Band bottom of a face-centred cubic array of quantum dots with space group Fd3̄m

A particle in the infinite continuum has H = −∇²/(4π²) + V. The cell is spanned by perpendicular vectors of length 1, with extra translations (0, 1/2, 1/2), (1/2, 0, 1/2) and (1/2, 1/2, 0). With centres in fractional coordinates, V = −12 in balls of radius 0.12 centred at (1/8, 1/8, 1/8) and (3/8, 3/8, 7/8); and V = 0 elsewhere. Bound its least energy E₀.

Bounds are rounded outwards (lower ones down, upper ones up), and each term in a sum's upper bound is rounded up. Percentage widths come from the printed numbers.

The balls fill f = 8×(4π/3)×0.12³ ≈ 0.057906 of the cell. So ⟨V⟩ ≈ −0.6949, its variance is σ² ≈ 7.8556, and −12 ≤ E₀ ≤ −0.69. Wave vectors are listed in the reciprocal basis, so exp(2πi G·r) is periodic for integers G = (h, j, l) that are all even or all odd, and |G|² = h² + j² + l². The ground state is periodic, and every wave but the constant has kinetic energy t = |G|² ≥ 3. Temple's bound fails, since 3 − 12 doesn't exceed ⟨V⟩. Capping all those t at 3 lowers H to 3 + V minus 3 times the projector on the constant. So E is a lower bound if 3 + V − E is positive, with harmonic mean at least 3. At E = −9.23 that mean is 1/(0.057906/0.23 + 0.942094/12.23) ≈ 3.041.

The Fourier coefficients are V(G) = V f F S, where F = 3(sin x − x cos x)/x³ at x = 2π|G| × radius, and S is the mean of exp(−2πi G·r) over the centres. Let w sum |V(G)|² over a set of equivalent G, so that by Parseval the w total σ². Among the first shells, it vanishes for (2, 0, 0), (2, 2, 2) and (4, 2, 0). Off the constant, H ≥ t − 12, so by the Schur complement any E below −9 with Σ w/(t − 12 − E) ≤ ⟨V⟩ − E is a lower bound. Try E = −9.18, with F and w calculated from unrounded values:

G | count | t | x | F | S | w | w/(t − 2.82) ≤
(1, 1, 1) | 8 | 3 | 1.31 | 0.840 | −0.707 | 1.3612 | 7.563
(2, 2, 0) | 12 | 8 | 2.13 | 0.613 | −1 | 2.178 | 0.421
(3, 1, 1) | 24 | 11 | 2.50 | 0.499 | −0.707 | 1.444 | 0.177
(4, 0, 0) | 6 | 16 | 3.02 | 0.341 | −1 | 0.337 | 0.026
(3, 3, 1) | 24 | 19 | 3.29 | 0.263 | 0.707 | 0.3996 | 0.025

The remaining 2.136, or 27% of σ², has t ≥ 24 and adds at most 0.101. The total, 8.313, is under ⟨V⟩ − E ≥ 8.485, so E₀ ≥ −9.18, which beats −9.23.

In real space, cut out a ball of radius 0.216 around each dot, with a free (Neumann) wall, which can only lower the energy. These don't overlap, and H ≥ 0 between them. At E = −4.44 the radial solution sin(qr)/r has q ≈ 17.276, no node, and u′/u ≈ −17.82 at r = 0.12. The outer solution, with decay rate 13.239 and no slope at the wall, has the lower value −17.85 there. Joined, they make a positive u with Hu ≥ Eu, so E₀ ≥ −4.44, which is better than −9.18.

Now keep all waves below t = Λ, and write [g] for a function's matrix in them. Schur's bound subtracts ([V²] − [V]²)/(Λ − 12 − E) from [V]. Capping the kinetic energy at Λ replaces [V] by [1/(Λ + V − E)]⁻¹ − Λ + E, since a positive g is at least [1/g]⁻¹. Either way, E is a lower bound if t plus that matrix has no eigenvalue below E.

waves | Λ | Ritz (upper) | Schur | capped | width/(⟨V⟩ − E₀) | time
1 | 3 | −0.69 | −9.86 | −9.23 | 267% | 5 ms
15 | 8 | −1.28 | −8.55 | −6.13 | 152% | 7 ms
59 | 16 | −3.09 | −5.72 | −4.58 | 47% | 12 ms
169 | 32 | −3.81 | −4.21 | −4.12 | 9.7% | 48 ms
411 | 56 | −3.85 | −4.02 | −4.00 | 4.7% | 0.3 s
965 | 99 | −3.894 | −3.948 | −3.944 | 1.6% | 2.3 s

So −3.944 ≤ E₀ ≤ −3.894. The table's percentages take ⟨V⟩ − E₀ as 3.1991. From 169 waves on, the width falls about as Λ^−1.6. The Ritz state has kinetic energy 4.3, and 68% of its weight in the balls, which fill 5.8%.

Second-order perturbation theory has Σw/t ≈ 0.454 + 0.272 + 0.131 + 0.021 + 0.021, plus at most 0.089. Its energy, in [−1.69, −1.59], is provably too high.

At other strengths:

V scaled by | ⟨V⟩ | capped, one wave | E₀ from 411 waves
−1 | 0.69 | 0.14 | [0.289, 0.298]
0.25 | −0.17 | −0.73 | [−0.259, −0.254]
1 | −0.69 | −9.23 | [−4.00, −3.85]
4 | −2.78 | −45.19 | [−36.50, −35.63]